The hyperfine ground state of an organic radical with 21 nuclei

A spin 1/2, S₁, has H = Σ A S₁·I (model values, MHz) with 2 × ¹⁴N (I = 1, A = 50), 3 × ¹H (I = 1/2, A = 40), 4 × ¹⁴N (I = 1, A = 30), 6 × ¹⁴N (I = 1, A = 12) and 6 × ¹H (I = 1/2, A = −20). Bound the lowest energy E₀.

Bounds are rounded outwards (lower ones down, upper ones up), term by term in the sums for δ. Errors come from the printed bounds.

E₀ is at least the sum of the minima of H's parts, and for spins a ≤ b a dot product lies between −a(b+1) and ab. Nucleus by nucleus, E₀ ≥ −2×50×(1/2)×(1 + 1) − 3×40×(1/2)×(1/2 + 1) − 4×30×(1/2)×(1 + 1) − 6×12×(1/2)×(1 + 1) − 6×20×(1/2)×(1/2) = −412.

Call the groups' total spins S₂ to S₆. A star of bonds has no sign problem, so by Perron–Frobenius the ground state has each at its largest size, K = 2×1 = 2 for S₂, 3×1/2 = 3/2 for S₃, 4×1 = 4 for S₄, 6×1 = 6 for S₅ and 6×1/2 = 3 for S₆. Lieb–Mattis gives its total spin, S = |2 + 3/2 + 4 + 6 − 3 − 1/2| = 10. The collinear state gives E₀ ≤ −(1/2)×(50×2 + 40×3/2 + 30×4 + 12×6 + 20×3) = −206, and group by group E₀ ≥ −50×(1/2)×(2 + 1) − 40×(1/2)×(3/2 + 1) − 30×(1/2)×(4 + 1) − 12×(1/2)×(6 + 1) − 20×(1/2)×3 = −272.

Slice the couplings into nested layers, each with one coupling to a sum of spins S(…):
  10 S₁·S₂ ≥ −10×(1/2)×(2 + 1) = −15
  10 S₁·S(2,3) ≥ −10×(1/2)×(7/2 + 1) = −22.5
  18 S₁·S(2,3,4) ≥ −18×(1/2)×(15/2 + 1) = −76.5
  12 S₁·S(2,3,4,5) ≥ −12×(1/2)×(27/2 + 1) = −87
  −20 S₁·S₆ ≥ −20×(1/2)×3 = −30
So E₀ ≥ −231.

The negative couplings give at least −30, and the positive ones can be treated better. For spin 1/2 and A > 0 the ground state has every group up and the central spin down, mixed with single flip-flops. Its energy is −ΣAK/2 − δ, where the secular equation reads δ = Σ A²K/(2ΣAK + 2δ − A). Here 2ΣAK = 704 and A²K = 50²×2 = 5000, 40²×3/2 = 2400, 30²×4 = 3600, 12²×6 = 864. The right side falls with δ, so upper and lower bounds alternate, starting from half the largest A:
  δ ≤ 25 gives δ ≥ 5000/704 + 2400/714 + 3600/724 + 864/742 ≥ 7.1 + 3.36 + 4.97 + 1.16 = 16.59
  δ ≥ 16.59 gives δ ≤ 5000/687.18 + 2400/697.18 + 3600/707.18 + 864/725.18 ≤ 7.28 + 3.45 + 5.1 + 1.2 = 17.03
  δ ≤ 17.03 gives δ ≥ 5000/688.06 + 2400/698.06 + 3600/708.06 + 864/726.06 ≥ 7.266 + 3.438 + 5.084 + 1.189 = 16.977
  δ ≥ 16.977 gives δ ≤ 5000/687.954 + 2400/697.954 + 3600/707.954 + 864/725.954 ≤ 7.268 + 3.439 + 5.086 + 1.191 = 16.984
So E₀ ≥ −30 − (704/4 + 16.984) = −222.984.

From above, couple spins of sizes a and b to c (a ⊗ b → c), step by step. In a coupled state Sᵢ acts as gᵢS(X) (projection theorem), with g = 1 at first. Joining X to Y adds the energy G times the product S(X)·S(Y), where G = Σ A gᵢgⱼ over the bonds between them:
  Align S(1,6) to 7/2: g = 1/7 for spin 1/2 and 6/7 for spin 3, inner bonds −20×1.5 = −30.
  Align S(2,3,4,5) to 27/2: g = 1/9 for spin 3/2, 4/27 for spin 2, 8/27 for spin 4 and 4/9 for spin 6.
  S(1,6) with S(2,3,4,5), 7/2 ⊗ 27/2 → 10: product (110 − 15.75 − 195.75)/2 = −50.75, G = 50×(1/7)×(4/27) + 40×(1/9)×(1/7) + 30×(1/7)×(8/27) + 12×(1/7)×(4/9) = 704/189, energy −5104/27.
So E₀ ≤ −30 − 5104/27 = −5914/27, with S = 10.

Diagonalizing 469 states certifies −222.62 ≤ E₀ ≤ −222.61 MHz. Measured from the upper end, and relative to the 16.61 that it gains below the collinear state, the errors are 1140% for nuclei, 297% for groups, 51% for layers, 2.3% for δ and 22% for the coupled state. At total Sᶻ = 10, ⟨Sᶻ⟩ ≈ −0.444 for S₁, 1.912 for S₂, 1.444 for S₃, 3.878 for S₄, 5.921 for S₅ and −2.711 for S₆.